Which excitation classes a density-matrix bound needs: dioxirane (CH₂O₂), (6e, 6o)

The model geometry is C2v, with these bond lengths in Å: each C–O 1.37; O1–O2 1.47; each C–H 1.09. Angle: H1–C–O1 117°. Dihedral: H1–C–O1–O2 about −109°. H is the Coulomb Hamiltonian of 6 electrons in the 6 natural orbitals of a ¹A₁ CASSCF/cc-pVDZ solution, with 9 inner orbitals (4 a₁, 1 a₂, 3 b₁, 1 b₂) kept full. This finite model is defined by its integrals in double precision, and its lower bounds say nothing about the continuum.

Orbitals (C2v labels; main atomic weights):
1 (a₁): σ(C–H); H 1s 43%, C 2s 32%
2 (b₂): σ(C–H); C 2p 53%, H 1s 45%
3 (a₁): σ(O1–O2); O 2p 98%
4 (b₁): σ*(O1–O2); O 2p 93%
5 (a₁): σ*(C–H); H 1s 53%, C 2s 30%
6 (b₂): σ*(C–H); H 1s 53%, C 2p 39%

The determinant Φ with occupations |222000⟩ lies at −188.6173 hartree. E is H's lowest singlet eigenvalue, in millihartree (mEh) from there, and −E will be called the correlation energy. If operators are sorted by whether each index is filled or empty in Φ, which classes tighten the lower bound?

Energy bounds are rounded outwards (lower ones down, upper ones up). The gaps and percentages that follow come from the printed numbers.

⟨H⟩ is linear in the one- and two-electron density matrices (the moments), so its minimum under conditions that every state obeys is a lower bound, here certified in interval arithmetic. The minimizing moments are called the optimum. With annihilators a, occupations n = a†a and their total N, ⟨B†B⟩ ≥ 0 for any linear combination B of monomials aa (D), a†a† (Q) or a†a (G). For aaa (T1) or a†aa (T2), the three-electron terms cancel in ⟨B†B + BB†⟩ ≥ 0. The moments are spin-invariant, and obey the sum rules ⟨X(N − 6)⟩ = ⟨XS_z⟩ = 0 for X = 1 or a†a.

Full CI (56 ¹A₁ functions) gives a state Ψ with the leading weights |222000⟩ 0.936, |220200⟩ 0.046, |112011⟩ 0.0076, |202002⟩ 0.0041, |022020⟩ 0.0030, |202020⟩ 0.0020 and occupations 1.984, 1.979, 1.907, 0.093, 0.019, 0.018. Ψ proves E ≤ −87.2996 and is numerically exact, so a lower bound's gap to that is its own slack. DQG gives E ≥ −88.041 in 0.07 s, a gap of 0.7414 mEh, or 0.85% of the correlation energy.

Write o for an annihilator on the filled orbitals 1, 2 and 3, and v for one on the empty 4, 5 and 6. The column Φ has ⟨B†B⟩, or ⟨B†B + BB†⟩, in Φ for a monomial B on distinct spin orbitals. Moments are uncertified. Barring one class of monomials from the B of DQG gives:
class | monomials | Φ | E ≥ without it | factor on the gap
oo (D) | C(6,2) = 15 | 1 | −88.686 | ×1.87
ov (D) | 6×6 = 36 | 0 | −88.166 | ×1.17
vv (D) | C(6,2) = 15 | 0 | −88.713 | ×1.91
o†o† (Q) | C(6,2) = 15 | 0 | −88.687 | ×1.87
o†v† (Q) | 6×6 = 36 | 0 | −88.140 | ×1.13
v†v† (Q) | C(6,2) = 15 | 1 | −88.681 | ×1.86
o†o (G) | 6×6 = 36 | 0 | −94.11 | ×9.19
o†v (G) | 6×6 = 36 | 0 | −127.8 | ×54.6
v†o (G) | 6×6 = 36 | 1 | −127.6 | ×54.4
v†v (G) | 6×6 = 36 | 0 | −94.24 | ×9.36

Without vv, the optimum violates D, for example on orbitals 3 [σ(O1–O2)], 4 [σ*(O1–O2)] and 6 [σ*(C–H)]. Take B₁ = a₃↓a₃↑, B₂ = a₄↓a₄↑ and B₃ = a₆↓a₆↑.
rounded mean of | Ψ | optimum
B₁†B₁ = n₃↑n₃↓ | 0.953 | 0.953
B₂†B₂ = n₄↑n₄↓ | 0.047 | 0.047
B₃†B₃ = n₆↑n₆↓ | 0.005 | 0.002
B₁†B₂ = a†₃↑a†₃↓a₄↓a₄↑ | −0.211 | −0.211
B₁†B₃ = a†₃↑a†₃↓a₆↓a₆↑ | 0.000 | 0.003
B₂†B₃ = a†₄↑a†₄↓a₆↓a₆↑ | 0.000 | −0.019
For B = B₁ + 3B₂ + 3B₃, the last column gives ⟨B†B⟩ = 0.953 + 9×0.047 + 9×0.002 − 6×0.211 + 6×0.003 − 18×0.019 = −0.196, against 0.155 in Ψ.

Without o†o†, the optimum violates Q, for example on orbitals 2 [σ(C–H)], 3 [σ(O1–O2)] and 4 [σ*(O1–O2)]. Take B₁ = a†₄↑a†₄↓, B₂ = a†₃↑a†₃↓ and B₃ = a†₂↑a†₂↓.
rounded mean of | Ψ | optimum
B₁†B₁ = (1−n₄↑)(1−n₄↓) = 1 − n₄↑ − n₄↓ + n₄↑n₄↓ | 0.953 | 0.953
B₂†B₂ = (1−n₃↑)(1−n₃↓) = 1 − n₃↑ − n₃↓ + n₃↑n₃↓ | 0.047 | 0.047
B₃†B₃ = (1−n₂↑)(1−n₂↓) = 1 − n₂↑ − n₂↓ + n₂↑n₂↓ | 0.006 | 0.005
B₁†B₂ = a₄↓a₄↑a†₃↑a†₃↓ = a†₃↑a†₃↓a₄↓a₄↑ | −0.211 | −0.211
B₁†B₃ = a₄↓a₄↑a†₂↑a†₂↓ = a†₂↑a†₂↓a₄↓a₄↑ | 0.000 | 0.000
B₂†B₃ = a₃↓a₃↑a†₂↑a†₂↓ = a†₂↑a†₂↓a₃↓a₃↑ | 0.000 | −0.015
For B = B₁ + 4B₂ + 3B₃, the last column gives ⟨B†B⟩ = 0.953 + 16×0.047 + 9×0.005 − 8×0.211 + 6×0.000 − 24×0.015 = −0.298, against 0.071 in Ψ.

Without o†v, the optimum violates G, for example on orbitals 1, 2 [σ(C–H)] and 5, 6 [σ*(C–H)]. Take B₁ = a†₆↑a₂↑, B₂ = a†₁↑a₅↑ and B₃ = a†₁↓a₅↓.
rounded mean of | Ψ | optimum
B₁†B₁ = n₂↑(1−n₆↑) = n₂↑ − n₂↑n₆↑ | 0.988 | 0.980
B₂†B₂ = (1−n₁↑)n₅↑ = n₅↑ − n₁↑n₅↑ | 0.006 | 0.019
B₃†B₃ = (1−n₁↓)n₅↓ = n₅↓ − n₁↓n₅↓ | 0.006 | 0.019
B₁†B₂ = a†₂↑a₆↑a†₁↑a₅↑ = a†₁↑a†₂↑a₆↑a₅↑ | −0.015 | −0.138
B₁†B₃ = a†₂↑a₆↑a†₁↓a₅↓ = a†₁↓a†₂↑a₆↑a₅↓ | −0.050 | −0.138
B₂†B₃ = a†₅↑a₁↑a†₁↓a₅↓ = −a†₁↓a†₅↑a₅↓a₁↑ | 0.001 | 0.000
For B = B₁ + 3B₂ + 3B₃, the last column gives ⟨B†B⟩ = 0.980 + 9×0.019 + 9×0.019 − 6×0.138 − 6×0.138 + 18×0.000 = −0.334, against 0.724 in Ψ.

Now add one three-index class to DQG. An eigenvalue is the least value of a condition's mean square over B with coefficients of norm 1, here at the DQG optimum (– if above −10⁻⁵).
class | monomials | Φ | eigenvalue | E ≥ | gap closed
ooo (T1) | C(6,3) = 20 | 1 | – | −88.041 | 0%
oov (T1) | C(6,2)×6 = 90 | 0 | −0.0049 | −87.624 | 56%
ovv (T1) | 6×C(6,2) = 90 | 0 | −0.0049 | −87.572 | 63%
vvv (T1) | C(6,3) = 20 | 1 | – | −88.041 | 0%
o†oo (T2) | 6×C(6,2) = 90 | 0 | −0.0021 | −88.037 | 0.5%
o†ov (T2) | 6×6×6 = 216 | 0 | −0.0047 | −87.682 | 48%
o†vv (T2) | 6×C(6,2) = 90 | 1 | – | −88.041 | 0%
v†oo (T2) | 6×C(6,2) = 90 | 1 | – | −88.041 | 0%
v†ov (T2) | 6×6×6 = 216 | 0 | −0.0051 | −87.555 | 66%
v†vv (T2) | 6×C(6,2) = 90 | 0 | −0.0029 | −88.020 | 2.8%

Within v†ov, the DQG optimum violates T2, for example on orbitals 1 [σ(C–H)], 4 [σ*(O1–O2)] and 5 [σ*(C–H)]. For B = a†₄↑a₅↑a₁↑ (braces are anticommutators), {B†, B} = n₁↑(1−n₄↑)n₅↑ + (1−n₁↑)n₄↑(1−n₅↑) = n₄↑ − n₁↑n₄↑ + n₁↑n₅↑ − n₄↑n₅↑ has the mean 0.003 in Ψ, but −0.005 in that optimum. Alone, this inequality gives E ≥ −88.031, closing 1.3% of the gap.

Two classes in the same B also bring their cross terms. The best six of the 21 pairs within T1 or T2:
pair | their separate shares | E ≥ | gap closed
o†ov with v†ov | 48% and 66% | −87.4702 | 77%
oov with ovv | 56% and 63% | −87.4784 | 76%
o†vv with v†ov | 0% and 66% | −87.505 | 72%
ovv with ooo | 63% and 0% | −87.511 | 71%
o†oo with v†ov | 0.5% and 66% | −87.520 | 70%
o†ov with v†vv | 48% and 2.8% | −87.523 | 70%

Across o†ov and v†ov, the DQG optimum violates T2, for example on orbitals 3 [σ(O1–O2)], 4 [σ*(O1–O2)] and 5 [σ*(C–H)]. Take B₁ = a†₃↓a₄↑a₃↑ and B₂ = a†₅↓a₄↑a₃↑.
rounded mean of | Ψ | DQG
{B₁†, B₁} = n₃↑(1−n₃↓)n₄↑ + (1−n₃↑)n₃↓(1−n₄↑) = n₃↓ − n₃↑n₃↓ + n₃↑n₄↑ − n₃↓n₄↑ | 0.00006 | 0.00007
{B₂†, B₂} = n₃↑n₄↑(1−n₅↓) + (1−n₃↑)(1−n₄↑)n₅↓ | 0.00004 | 0.00001
{B₁†, B₂} = −[n₃↑n₄↑ − (1−n₃↑)(1−n₄↑)]a†₅↓a₃↓ = (1 − n₃↑ − n₄↑)a†₅↓a₃↓ | 0.00000 | 0.00027
In the last column the cross term's size exceeds the Cauchy–Schwarz limit √(0.00007×0.00001) = 0.00003. For B = B₁ − B₂, ⟨B†B + BB†⟩ = 0.00007 + 0.00001 − 2×0.00027 = −0.00046, against 0.00010 in Ψ. Alone, this 2×2 block gives E ≥ −88.034, closing 0.9% of the gap.

Across o†vv and v†ov, the DQG optimum violates T2, for example on orbitals 3 [σ(O1–O2)], 4 [σ*(O1–O2)] and 5 [σ*(C–H)]. Take B₁ = a†₃↓a₅↓a₄↑ and B₂ = a†₄↓a₅↓a₃↑.
rounded mean of | Ψ | DQG
{B₁†, B₁} = (1−n₃↓)n₄↑n₅↓ + n₃↓(1−n₄↑)(1−n₅↓) = n₃↓ − n₃↓n₄↑ − n₃↓n₅↓ + n₄↑n₅↓ | 0.945 | 0.958
{B₂†, B₂} = n₃↑(1−n₄↓)n₅↓ + (1−n₃↑)n₄↓(1−n₅↓) | 0.055 | 0.042
{B₁†, B₂} = −[n₅↓ + (1−n₅↓)]a†₄↑a†₄↓a₃↓a₃↑ = −a†₄↑a†₄↓a₃↓a₃↑ | 0.211 | 0.211
In the last column the cross term's size exceeds the Cauchy–Schwarz limit √(0.958×0.042) = 0.201. For B = B₁ − 4B₂, ⟨B†B + BB†⟩ = 0.958 + 16×0.042 − 8×0.211 = −0.058, against 0.137 in Ψ. Alone, this 2×2 block gives E ≥ −88.037, closing 0.5% of the gap.

From the best pair, classes are added according to the eigenvalue that they expose at the last optimum.
added | eigenvalue | spin-adapted operators | E ≥ | gap over −E | DQG gap closed | seconds
o†ov, v†ov | −0.0051 | 162 | −87.4702 | 0.20% | 77% | 0.3
o†oo, o†vv | −0.00064 | 234 | −87.3285 | 0.033% | 96% | 0.4
v†oo | −0.00003 | 270 | −87.3096 | 0.011% | 99% | 0.5
v†vv | – | 306 | −87.3016 | 0.0023% | 99.7% | 0.5
ooo, oov, ovv, vvv | not calculated | 396 | −87.3015 | 0.0022% | 99.7% | 0.7

With 41% of the operators, o†ov and v†ov bring 77% of what all of T1 and T2 bring.